The spin of five strongly repelling electrons on a seven-site cluster with 16 bonds

The seven sites have one orbital each, and the 16 bonds are 1–2–…–7, 1–3, 1–4, 1–5, 1–6, 1–7, 2–5, 2–7, 3–6, 4–7 and 5–7. The Hamiltonian is H = −t Σ hᵢⱼ + U Σ nᵢ↑nᵢ↓, where hᵢⱼ = Σσ (c†ᵢσ cⱼσ + h.c.) hops along a bond. Here t = 1, so energies are in units of t.

This finite Hubbard model holds five electrons, and E(S) is its lowest energy with total spin S. Which spin does the ground state have at large U, and from which U on can that be proved?

Each U that suffices for the proof is rounded up, as are bounds marked ≤. Ratios come from the printed numbers.

The one-electron levels are −4.6633, −0.3630, 0 (twice), 1, 1.3002 and 2.7261. The fully polarized state fills the lowest five, for an energy of −4.0263 at any U. Let T be the hopping, P project on states with no doubly occupied site, and Q = 1 − P. At U = ∞ only PTP is left.

S | multiplets in P | in Q | lowest of T | lowest of PTP
1/2 | 105 | 385 | −10.0526 | −5.1004
3/2 | 84 | 140 | −9.6896 | −5.3461
5/2 | 21 | 0 | −4.0263 | −4.0263

The quartet wins at U = ∞, and since that state feels no repulsion, its energy E* ≈ −5.3461 is an upper bound at every U. For another spin, let γ be the height of PTP above E*, and κ the depth of T below E*, so that Q(H − E*)Q ≥ U − κ. With B = QTP, the Schur complement shows that this spin lies above E* once U > κ + ‖B(PTP − E*)⁻¹B†‖, and more crudely once U > κ + ‖B‖²/γ. For S = 1/2 the crude value is about 4.7065 + 28.61/0.2457. Keeping all of QHQ gives the exact U at which the spin passes E*. Each value is rounded up and verified (0.2 s in all), and covers every larger U. S = 5/2 has no states in Q, and stays above E*.

S | κ | γ | ‖B‖² | U that suffices: crude | with the resolvent | with all of QHQ
1/2 | 4.7065 | 0.2457 | 28.61 | 122 | 117 | 109

So the ground state is a quartet for every U ≥ 109. The crude test asks for 1.12 times that, and the resolvent for 1.07 times. The quartet's own energy is lower at finite U, and an upper bound found at one U holds for all smaller U. Using it in place of E* extends the proof a step at a time.

from U | E(3/2) ≤ | first other spin to reach it | proved down to U
109 | −5.5375 | 1/2 | 59.7
59.7 | −5.6895 | 1/2 | 43.4
43.4 | −5.8114 | 1/2 | 35.3
35.3 | −5.9108 | 1/2 | 30.5
30.5 | −5.9924 | 1/2 | 27.3
27.3 | −6.0612 | 1/2 | 25.1
25.1 | −6.1174 | 1/2 | 23.5
23.5 | −6.1642 | 1/2 | 22.2

Together these prove S = 3/2 for all U ≥ 22.2, where we stop. Uncertified values of E(S) − E*, for the spins that depend on U, are:

U | S = 1/2 | S = 3/2
5 | −2.549 | −2.500
10 | −1.684 | −1.641
20 | −0.913 | −0.943
50 | −0.270 | −0.407
100 | −0.021 | −0.208
200 | 0.110 | −0.105
500 | 0.191 | −0.042

Other electron numbers N < 7 go the same way. Near ties at U = ∞ are left undecided.

N | E* | other S | κ | γ | ‖B‖² | U with the resolvent | with all of QHQ
2 | −7.7187 (S = 0) | 1 | −2.6924 | 2.6924 | 0.00 | 0 | 0
3 | −7.1110 (S = 1/2) | 3/2 | −2.0847 | 2.0847 | 0.00 | 0 | 0
4 | −6.4883 (S = 1) | 0 | 3.5643 | 0.1745 | 26.07 | 130 | 122
4 | the same | 2 | −1.4620 | 1.4620 | 0.00 | 0 | 0
6 | −3.228 (S = 1 or 2, within 0.01) | – | – | – | – | – | –